Ground-state energy of soft matter on a line with the dome-shaped repulsion max(0, 1 − (r/2)²)²

Identical classical particles lie on a line at mean density 1, with the pair energy v(r) = max(0, 1 − (r/2)²)². They may coincide. Bound e₀, the infimum of the energy per particle e over all periodic configurations, with any cell and any number of particles in it.

Bounds are rounded outwards (lower ones down, upper ones up) after allowing for numerical error, which can move even a round value. Unless stated otherwise, gaps come from the printed bounds, and shares of the gap are rounded so that they add up.

Poisson summation gives, for any smooth and rapidly falling radial h,
e = [ĥ(0) − h(0)]/2 + ½ Σ n (v − h)(r) + ½ Σ m ĥ(k),
where n is the mean number of partners at distance r, m ≥ 0 is the Bragg intensity at |k| > 0 (1 for each reciprocal vector of a lattice), and transforms use exp(−2πik·x). The first term is Cohn and Kumar's bound if h ≤ v and ĥ ≥ 0. Numerically v̂(0) = 2.133, and v̂ dips to −0.088 at k = 0.56, so h = v isn't allowed. The evenly spaced crystal has its first Bragg shell at 1.000, and putting that at the dip would take (1.000/0.56) = 1.8 particles per site.

The best trial crystal from a wider scan, and four of its rivals, with each pair on a site costing v(0) = 1. Both v and e use the unrounded r, and e covers all shells, with the tail bounded.
crystal | per site | first three r (n) on other sites | v(r) | e, at most
evenly spaced | 2 | 2 (4), 4 (4), 6 (4) | 0, 0, 0 | 0.5001
evenly spaced | 1 | 1 (2), 2 (2), 3 (2) | 0.563, 0, 0 | 0.5626
evenly spaced | 3 | 3 (6), 6 (6), 9 (6) | 0, 0, 0 | 1.001
evenly spaced | 4 | 4 (8), 8 (8), 12 (8) | 0, 0, 0 | 1.51
evenly spaced | 5 | 5 (10), 10 (10), 15 (10) | 0, 0, 0 | 2.01
Thick alternating slabs of two crystals do better: evenly spaced with 2 per site (volume 0.96 per particle, e ≤ 0.5123) and evenly spaced with 1 per site (volume 1.57 per particle, e ≤ 0.1473). The lever rule gives them 57/61 and 4/61 of the particles, so e₀ ≤ 0.4884.

A certificate of degree 3. With x = 0.25πr² and y = πk²/0.25, the transform takes x, x², x³ times e⁻ˣ to 0.5 − y, 0.75 − 3y + y², 1.875 − 11.25y + 7.5y² − y³ times 0.25^(−1/2) e⁻ʸ. So
h = (0.999 + 0.0973x + 0.0454x² − 0.0664x³) e⁻ˣ has
ĥ = 0.25^(−1/2) (0.9572 + 0.5135y − 0.4526y² + 0.0664y³) e⁻ʸ.
Interval arithmetic proves h ≤ v and ĥ ≥ 0. It's nearly tight at r = 0 (v = 1.000, h = 0.9990), r = 1.83 (v = 0.02650, h = 0.02600) and k = 0.55 (ĥ = 0.00073). With ĥ(0) = 1.9144 it gives e₀ ≥ 0.457.

Higher degrees, verified in the same way, with the best of five widths. Gaps are relative to the upper bound. The shells (uncertified) are the first with a weight over 0.001 in the relaxed optimum, the cheapest n, m ≥ 0 that obey Poisson's formula to that degree. No configuration need have them.
degree | x/πr² | r (n) | k (m) | lower bound | gap | seconds (for that width)
3 | 0.25 | 0 (0.82), 1.832 (3.72) | 0.552 (2.06) | 0.4596 | 5.9% | 0.04
7 | 0.25 | 0 (0.84), 1.838 (3.68), 3.677 (3.68) | 0.544 (2), 1.089 (2.02) | 0.4634 | 5.1% | 0.07
15 | 0.4 | 0 (0.84), 1.838 (3.68), 3.677 (3.68) | 0.544 (2), 1.088 (2) | 0.4634 | 5.1% | 0.1
Degrees 27 and 41 gave no better verified bound. So 0.4634 ≤ e₀ ≤ 0.4884.

The gap, from unrounded values, shell by shell in the best trial state (within a slab, m is multiplied by its density):
crystal, per site | shell | n or m | share of gap
evenly spaced, 2 | r = 0 | 1 | under 0.1%
evenly spaced, 2 | r = 1.92 | 4 | 16.7%
evenly spaced, 2 | k = 0.521 | 2.08 | 4.0%
evenly spaced, 2 | k = 1.042 | 2.08 | 10.2%
evenly spaced, 1 | r = 1.57 | 2 | 3.3%
evenly spaced, 1 | r = 3.14 | 2 | 4.0%
evenly spaced, 1 | k = 0.637 | 1.27 | 0.1%
evenly spaced, 1 | k = 1.274 | 1.27 | 1.5%
The density difference between the slabs, which is intensity near k = 0, supplies 58.4%. Farther shells supply 1.8%.

The last h also proves e₀ ≥ 0.9634ρ − 0.5 at every density ρ. If no two particles are closer than r₀, h ≤ v is only needed beyond it, and degree 41 gives e ≥ 0.4675 for r₀ = 0.1, e ≥ 0.4789 for r₀ = 0.2 and e ≥ 0.4928 for r₀ = 0.3. So no configuration that keeps all particles 0.3 apart can reach e₀.

The relaxed optimum ignores that particles are indivisible. Its shells, unrounded, give the count X in a random interval of length 1.8 the variance 0.069, but an integer with that mean has at least 0.16. Averaging (X − 1)(X − 2) ≥ 0 gives Yamada's condition Σ n γ(r) ≥ 1.6, where γ is the overlap of two such windows, which ends at r = 1.8. So h + λγ ≤ v adds 0.8λ to the bound. With λ ≈ 0.14 and a new h of degree 15, 0.4664 ≤ e₀ ≤ 0.4884, which closes 12% of the gap. The first shells move to r (n) = 0 (0.89), 1.889 (3.78), 3.777 (3.78), 5.66 (4.16).